Six particles with springs and a Gaussian core: the lowest level of each permutation symmetry

Six particles of equal mass move in the three-dimensional continuum at zero total momentum, with H = Σpᵢ²/2m + Σv(rᵢⱼ) over 15 pairs and v(r) = r² + 2 exp(−(r/0.5)²). Units are ħ = m = 1. Functions of their positions are sorted by Young diagrams, from the symmetric [6] to the antisymmetric [1,1,1,1,1,1]. Bound the bottom E of the spectrum for each diagram. Which orderings follow?

Bounds and ranges are rounded outwards (lower ends down, upper ends up). Gaps come from the printed numbers.

Pairs. At zero total momentum H is the sum over pairs of ap² + v with a = 2/6 (Hall–Post), so an even pair is above that operator's lowest even level, and an odd pair above its lowest odd one. These are at least 2.016 and 2.978. On average, even pairs outnumber odd ones by the diagram's content, Σ(column − row).
Stars. H is also half the sum, over each choice of a central particle, of the others moving independently around it in ap² + v with a = 1/5 (Lévy-Leblond). They must fill its levels as if each column of the diagram were one kind of fermion. Let Fₙ be the sum of the lowest n states; labels such as 1p count the levels within a partial wave. A column of length n then contributes [(6 − n)Fₙ + nFₙ₋₁]/2. The lowest states are at or above 1.692 (1s), 2.370 (1p ×3) and 3.181 (1d ×5).
diagram | content | even, odd pairs | pairs: E ≥
[6] | 15 | 15, 0 | 30.24
[5,1] | 9 | 12, 3 | 33.12
[4,2] | 5 | 10, 5 | 35.05
[4,1,1] | 3 | 9, 6 | 36.01
[3,3] | 3 | 9, 6 | 36.01
[3,2,1] | 0 | 7.5, 7.5 | 37.45
[3,1,1,1] | −3 | 6, 9 | 38.89
[2,2,2] | −3 | 6, 9 | 38.89
[2,2,1,1] | −5 | 5, 10 | 39.86
[2,1,1,1,1] | −9 | 3, 12 | 41.78
[1,1,1,1,1,1] | −15 | 0, 15 | 44.67
Stars beat pairs for none of these; for [1,1,1,1,1,1] they give 3 F₅ ≥ 35.94.

Upper bounds come from one determinant for each column, a product that has exactly that symmetry because the columns fill nested sets of oscillator orbitals, the lowest being exp(−r²/2s), filled in the order x, y, z, xx, xy, xz, yy, …. With Q quanta, their internal kinetic energy is (Q + 7.5)/2s, and their potential energy is a sum of Talmi integrals Iₖ, the means of v in the densities r²ᵏ exp(−r²/2s). As v is convex in r², any tangent α + λr² lies below it, and that solvable problem bounds E from the same side (envelope theory). The gap to the best lower bound is relative to the trial state's kinetic energy.
diagram | Q | ⟨V⟩ | s | E ≤ | envelope: E ≥ | gap
[6] | 0 | 15I₀ | 0.344 | 30.51 | 26.76 | 2.5%
[5,1] | 1 | 12I₀ + 3I₁ | 0.332 | 33.41 | 29.96 | 2.3%
[4,2] | 2 | (39/4)I₀ + (9/2)I₁ + (3/4)I₂ | 0.324 | 36.38 | 33.24 | 9.1%
[4,1,1] | 2 | 9I₀ + 6I₁ | 0.323 | 36.27 | 33.24 | 1.8%
[3,3] | 3 | (33/4)I₀ + (9/2)I₁ + (9/4)I₂ | 0.318 | 39.46 | 36.59 | 17%
[3,2,1] | 3 | 7I₀ + 7I₁ + I₂ | 0.317 | 39.26 | 36.59 | 11%
[3,1,1,1] | 3 | 6I₀ + 9I₁ | 0.316 | 39.11 | 36.59 | 1.3%
[2,2,2] | 4 | 5I₀ + 8I₁ + 2I₂ | 0.311 | 42.24 | 39.97 | 12%
[2,2,1,1] | 4 | (17/4)I₀ + (19/2)I₁ + (5/4)I₂ | 0.311 | 42.13 | 39.97 | 12%
[2,1,1,1,1] | 5 | (23/8)I₀ + (95/8)I₁ − (19/8)I₂ + (21/8)I₃ | 0.308 | 45.31 | 43.39 | 9.5%
[1,1,1,1,1,1] | 7 | (29/2)I₁ − 5I₂ + (11/2)I₃ | 0.302 | 51.54 | 50.26 | 5.3%

What follows. The bounds order 50 of the 55 pairs of diagrams, through chains of these steps: [6] is below [5,1]; [5,1] is below [4,2] and [4,1,1]; [4,2] and [4,1,1] are below [3,3], [3,2,1] and [3,1,1,1]; [3,3], [3,2,1] and [3,1,1,1] are below [2,2,2] and [2,2,1,1]; [2,2,2] and [2,2,1,1] are below [2,1,1,1,1]; [2,1,1,1,1] is below [1,1,1,1,1,1]. Among them are [4,1,1] < [3,3] and [3,1,1,1] < [2,2,2], where neither diagram comes from the other by moving boxes downwards. The step from [6] to [5,1] costs between 2.61 and 3.17.